Matching powers in a factorization for a five-term power-law potential in three dimensions

(a) A particle in three dimensions has H = −∇² + V with V = 4r⁴ − 2r³ + 49r²/4 − 15r − 12/r (ħ²/2m = 1). E₀ is its lowest energy with angular momentum ℓ = 1. Choose the factorization so as to cancel as much of V as possible. Does it give E₀ exactly?
(b) As in (a), with V = 4r⁴ − 8r³ + 16r² − 24r − 12/r.

Bounds are rounded outwards (lower ones down, upper ones up). Percentages come from the rounded numbers as printed.

(a) Writing ψ = rYf(r), with Y a spherical harmonic, makes f a radial function in 5 dimensions, with ∇²f = f″ + 4f′/r and weight r⁴.

For real W(r), integrating ‖f′ + Wf‖² by parts gives H = A†A + U, with A = d/dr + W and U = V + div W − W², where div W = W′ + 4W/r (it is enough to treat f that vanish near r = 0). As A†A ≥ 0, E₀ ≥ inf U, and a number lies under U if the difference can be written with no negative term. Take W = ar² + br + k, and cancel the coefficients in U of
  r⁴: 4 − a² = 0, take a = 2
  r³: −2ab − 2 = −4b − 2 = 0, so b = −1/2
  r²: −2ak − b² + 49/4 = 12 − 4k = 0, so k = 3

With W = 2r² − r/2 + 3,
  div W = 12r − 5/2 + 12/r and W² = 4r⁴ − 2r³ + 49r²/4 − 3r + 9
  U = −23/2
is constant. A annihilates χ = exp(−∫W), and χ = e^(−2r³/3 + r²/4 − 3r) has finite energy. So E₀ = −23/2 exactly.

For comparison: take f = (1 + 6r)φ with φ = e^(−5r), so that f′/φ = 1 − 30r. Averaging over the normalized φ², ⟨rⁿ⁺¹⟩/⟨rⁿ⟩ = (n + 5)/10, so ⟨1/r⟩ = 5/2, ⟨r⟩ = 1/2, ⟨r²⟩ = 3/10, ⟨r³⟩ = 21/100, ⟨r⁴⟩ = 21/125, ⟨r⁵⟩ = 189/1250 and ⟨r⁶⟩ = 189/1250. Then
  norm = ⟨36r² + 12r + 1⟩ = 54/5 + 6 + 1 = 89/5
  kinetic = ⟨900r² − 60r + 1⟩ = 270 − 30 + 1 = 241
  potential = ⟨144r⁶ − 24r⁵ + 421r⁴ − 395r³ − 671r²/4 − 447r − 144 − 12/r⟩ = 13608/625 − 2268/625 + 8841/125 − 1659/20 − 2013/40 − 447/2 − 144 − 30 = −441903/1000
and E₀ ≤ (241 − 441903/1000)/(89/5) < −11.28. That is too high by 1.6% of the kinetic energy (13.6).

(b) Take W = ar² + br + k, and cancel the coefficients in U of
  r⁴: 4 − a² = 0, take a = 2
  r³: −2ab − 8 = −4b − 8 = 0, so b = −2
  r²: −2ak − b² + 16 = 12 − 4k = 0, so k = 3

With W = 2r² − 2r + 3,
  div W = 12r − 10 + 12/r and W² = 4r⁴ − 8r³ + 16r² − 12r + 9
  U = −19
is constant. A annihilates χ = exp(−∫W), and χ = e^(−2r³/3 + r² − 3r) has finite energy. So E₀ = −19 exactly.

For comparison: the state f = e^(−a²r²/2) has ⟨rⁿ⁺²⟩/⟨rⁿ⟩ = (n + 5)/(2a²) and ⟨r⟩ = 8/(3√π·a), and kinetic energy 5a²/2. So ⟨H⟩ = 5a²/2 + 35/a⁴ − 64/(√π·a³) + 40/a² − 64/(√π·a) − 16a/√π, which has a minimum near a = 1.78, and a = 5/3 gives E₀ ≤ 125/18 + 567/125 − 1728/(125√π) + 72/5 − 192/(5√π) − 80/(3√π) < −18.628. That is too high by 4.3% of the kinetic energy (8.58).